Rydberg blockade on an 18-site fragment of the simple cubic lattice, at detuning Δ = 1

Among 18 atoms, the blockaded pairs are 1–2, 1–3, 1–6, 2–4, 2–7, 3–4, 3–8, 4–5, 4–9, 5–10, 6–7, 6–8, 7–9, 7–14, 8–9, 8–11, 9–10, 9–12, 9–15, 10–13, 10–16, 11–12, 12–13, 12–17, 13–18, 14–15, 15–16, 15–17, 16–18, 17–18. No such pair may be doubly excited. In units of half the Rabi frequency, H = −Σ σˣᵢ − Δk on the allowed configurations, where k counts excited atoms and Δ = 1. Bound the lowest energy E₀.

Bounds, including those on Hψ/ψ, ⟨k⟩ and the cliques' levels, are rounded outwards (lower ones down, upper ones up). Widths come from the printed bounds.

Keeping the blockade only inside the cliques {1,3}, {2,7}, {4,5}, {6,8}, {9,10}, {11}, {12,13}, {14}, {15,16}, {17,18} enlarges the space, which can only lower the energy. Each clique is then a superatom whose drive grows as √size, with lowest level −(1 + √(1 + 4×2))/2 = −2 and −(1 + √(1 + 4×1))/2 > −1.619, so E₀ ≥ −8×2 − 2×1.619 = −19.238.

Off-diagonal elements are ≤ 0, so E₀ ≥ min Hψ/ψ for any ψ > 0 (Barta). The N(k) configurations with k excitations leave at most F(k) atoms free to be excited. Take ψ = 1.07ᵏ. Then Hψ/ψ (last column) is lowest for an excited set that leaves the most free:
k | N | such a set | its free atoms | F | −k/1.07 − k − 1.07F ≥
0 | 1 | {} | {1…18} | 18 | −19.26
1 | 18 | {5} | {1,2,3,6,7,8,9,11…18} | 15 | −17.99
2 | 123 | {2,3} | {5,6,9…18} | 12 | −16.71
3 | 414 | {2,3,6} | {5,9…18} | 11 | −17.58
4 | 746 | {2,3,5,6} | {9,11…18} | 9 | −17.37
5 | 745 | {2,3,5,6,11} | {9,13…18} | 7 | −17.17
6 | 433 | {2,3,5,6,9,11} | {13,14,16,17,18} | 5 | −16.96
7 | 165 | {2,3,5,6,9,11,14} | {13,16,17,18} | 4 | −17.83
8 | 48 | {2,3,5,6,9,11,13,14} | {16,17} | 2 | −17.62
9 | 10 | {2,3,5,6,9,11,13,14,16} | {17} | 1 | −18.49
10 | 1 | {2,3,5,6,9,11,13,14,16,17} | {} | 0 | −19.35
So this ψ gives E₀ ≥ −19.35. From above, ψ = 2.2ᵏ weights the rows by N×4.84ᵏ, mostly k = 5 (3.6%), k = 6 (10.2%), k = 7 (18.9%), k = 8 (26.6%), k = 9 (26.8%) and k = 10 (13.0%). The unrounded weights give ⟨k⟩ ≥ 7.990, so E₀ ≤ −(1 + 2/2.2)⟨k⟩ ≤ −15.25.

Now let ψ be any function of k. Barta gives E₀ ≥ −17.44 if every ratio r(k) = ψ(k+1)/ψ(k) has F(k)r(k) ≤ 17.44 − k − k/r(k−1). Rounding each down:
  r(0) = 17.44/18 → 0.968
  r(1) = (17.44 − 1 − 1/0.968)/15 → 1.027
  r(2) = (17.44 − 2 − 2/1.027)/12 → 1.124
  r(3) = (17.44 − 3 − 3/1.124)/11 → 1.07
  r(4) = (17.44 − 4 − 4/1.07)/9 → 1.077
  r(5) = (17.44 − 5 − 5/1.077)/7 → 1.113
  r(6) = (17.44 − 6 − 6/1.113)/5 → 1.209
  r(7) = (17.44 − 7 − 7/1.209)/4 → 1.162
  r(8) = (17.44 − 8 − 8/1.162)/2 → 1.277
  r(9) = (17.44 − 9 − 9/1.277)/1 → 1.392
and finally 17.44 − 10 − 10/1.392 ≈ 0.26 ≥ 0. This is a tridiagonal eigenproblem with squared off-diagonals (k+1)F(k) = 18, 30, 36, 44, 45, 42, 35, 32, 18, 10. Rayleigh's upper bound replaces F(k) by its mean (k+1)N(k+1)/N(k), giving 18, 2²×123/18 ≈ 27.3, 3²×414/123 ≈ 30.3, 4²×746/414 ≈ 28.8, 5²×745/746 ≈ 25.0, 6²×433/745 ≈ 20.9, 7²×165/433 ≈ 18.7, 8²×48/165 ≈ 18.6, 9²×10/48 ≈ 16.9, 10²×1/10 ≈ 10.0.

Or each excited atom brings its own factor:
atoms | neighbours | factor | true occupation ≈
5, 11, 14 | 5: {4,10} | 1.21 | 0.72
1, 18 | 1: {2,3,6} | 0.78 | 0.002
2, 3, 6, 13, 16, 17 | 2: {1,4,7} | 1.21 | 0.72
4, 7, 8, 10, 12, 15 | 4: {2,3,5,9} | 0.78 | 0.0003
9 | 9: {4,7,8,10,12,15} | 1.21 | 0.72
Of the 2704 configurations, none is worse than the first of these three:
  none excited, all free: −8×0.78 − 10×1.21 ≥ −18.340
  {2,3,5,6,9,11,13,14,16,17} excited, none free: −10 − 10/1.21 ≥ −18.265
  {1,4,7,8,10,12,15,18} excited, none free: −8 − 8/0.78 ≥ −18.257
So E₀ ≥ −18.340, against −19.35 with one factor.

Barta's and Rayleigh's bounds, each optimized separately, with parameters counted after symmetry and widths relative to the 6.1995 that driving provably gains below −10:
  ψ(k), from the two tridiagonal eigenvalues (10 parameters): [−17.4336, −15.2920], 35%
  a factor per excited atom (5 parameters): [−18.2876, −16.1985], 34%
  × a function of k (14 parameters): [−16.9203, −16.1987], 12%
  × a factor per free atom (19 parameters, 0.1 s): [−16.2447, −16.1994], 0.73%
  × second-neighbour pair factors (26 parameters, 0.1 s): [−16.2148, −16.1995], 0.25%
  eigenvector (all 2704 configurations): [−16.1996, −16.1995]

Eigenvectors also give E₀ ≥ −14.4673 at Δ = 0.75 and −18.0525 at 1.25. By concavity in Δ, the ground state's ⟨k⟩ lies between 4(16.1995 − 14.4673) = 6.9288 and 4(18.0525 − 16.1995) = 7.412.